The second gap of the optical superlattice 2.5 cos 2x + 2.5 cos 8x

An atom on the infinite line has H = −d²/dx² + V with V = 2.5 cos 2x + 2.5 cos 8x, of period π, in recoil units. Bound the gap between bands 2 and 3.

Bounds are rounded outwards (lower ones down, upper ones up). Percentages, and bounds on the gap for this V, come from the printed numbers.

V is even, so by Floquet theory gap n lies between the levels aₙ and bₙ that grow out of cos nx and sin nx. Here they are a₂ and b₂, of period π. Subdividing the period proves V ≥ v = −4.31, against −5 from the amplitudes alone.

a₂ is the second level among 1, cos 2x, cos 4x, …, where
V × 1 = 2.5 cos 2x + 2.5 cos 8x
V cos 2x = 1.25 + 1.25 cos 4x + 1.25 cos 6x + 1.25 cos 10x
V cos 4x = 1.25 cos 2x + 1.25 cos 4x + 1.25 cos 6x + 1.25 cos 12x
Twice the mean of f(H − E)g, for f and g up to cos 4x, is the matrix

  [−2E, 2.5, 0]
  [2.5, 4 − E, 1.25]
  [0, 1.25, 17.25 − E]

At E = 4.562 its pivots in Gaussian elimination (exact in sign) are −9.12, 0.123 and −0.0146. As two are negative, min–max gives a₂ < 4.562. On the omitted waves H − E ≥ q² + v − E, where q ≥ 6 is the wave number. So the Schur complement is at least the matrix minus Σ uuᵀ/(q² + v − E), with u each wave's column of couplings. For the lower bound take E = 4.499:

omitted | u | denominator
cos 6x | (0, 1.25, 1.25) | 36 − 4.31 − 4.499 = 27.191
cos 8x | (2.5, 0, 0) | 64 − 4.31 − 4.499 = 55.191
cos 10x | (0, 1.25, 0) | 100 − 4.31 − 4.499 = 91.191
cos 12x | (0, 0, 1.25) | 144 − 4.31 − 4.499 = 135.191

The entries that change are
(1, 1): −8.998 − 6.25/55.191 ≈ −9.111243
(2, 2): −0.499 − 1.5625/27.191 − 1.5625/91.191 ≈ −0.573598
(2, 3): 1.25 − 1.5625/27.191 ≈ 1.192536
(3, 3): 12.751 − 1.5625/27.191 − 1.5625/135.191 ≈ 12.681978

The pivots become −9.11, 0.112 and 0.0258. As only one is negative, a₂ ≥ 4.499.

b₂ is the lowest level among sin 2x, sin 4x, sin 6x, …, where
V sin 2x = 1.25 sin 4x − 1.25 sin 6x + 1.25 sin 10x
V sin 4x = 1.25 sin 2x − 1.25 sin 4x + 1.25 sin 6x + 1.25 sin 12x
V sin 6x = −1.25 sin 2x + 1.25 sin 4x + 1.25 sin 8x + 1.25 sin 14x
Up to sin 6x the matrix is

  [4 − E, 1.25, −1.25]
  [1.25, 14.75 − E, 1.25]
  [−1.25, 1.25, 36 − E]

At E = 3.797 its pivots are 0.203, 3.26 and −0.0796. As one is negative, b₂ < 3.797. For the lower bound take E = 3.779:

omitted | u | denominator
sin 8x | (0, 0, 1.25) | 64 − 4.31 − 3.779 = 55.911
sin 10x | (1.25, 0, 0) | 100 − 4.31 − 3.779 = 91.911
sin 12x | (0, 1.25, 0) | 144 − 4.31 − 3.779 = 135.911
sin 14x | (0, 0, 1.25) | 196 − 4.31 − 3.779 = 187.911

The entries that change are
(1, 1): 0.221 − 1.5625/91.911 ≈ 0.2040
(2, 2): 10.971 − 1.5625/135.911 ≈ 10.9595
(3, 3): 32.221 − 1.5625/55.911 − 1.5625/187.911 ≈ 32.1847

The pivots become 0.204, 3.30 and 0.473. As none is negative, b₂ ≥ 3.779.

So 0.702 ≤ a₂ − b₂ ≤ 0.783. With other numbers of waves in each sector:

waves | b₂ | a₂ | uncertainty/gap | time
2 | [3.770, 3.857] | [4.41, 4.67] | 48% | 2 ms
3 | [3.779, 3.797] | [4.499, 4.562] | 11% | 2 ms
4 | [3.779, 3.797] | [4.505, 4.527] | 5.5% | 2 ms
5 | [3.78063, 3.78085] | [4.506, 4.521] | 2.1% | 2 ms
6 | [3.780638, 3.780656] | [4.50706, 4.50720] | 0.022% | 2 ms
7 | [3.78063856, 3.78063940] | [4.5070729, 4.5070829] | 0.0015% | 2 ms
8 | [3.78063856, 3.78063940] | [4.5070731, 4.5070745] | 0.00031% | 2 ms

The gap therefore lies in [0.72643370, 0.72643594].

Perturbatively, a₂ − b₂ is about twice the amplitude for scattering from wave number −2 to 2. Keeping only forward steps:
−2 → 0 → 2: 1.25×1.25/4 ≈ 0.3906
Twice that is about 0.781, which is 1.08 times the true value.

Changing one amplitude:

amplitude of cos 8x | a₂ − b₂
−2.5 | [0.635, 0.636]
0 | [0.679, 0.680]
1.25 | [0.702, 0.703]
2.5 | [0.726, 0.727]
5 | [0.777, 0.778]
7.5 | [0.833, 0.834]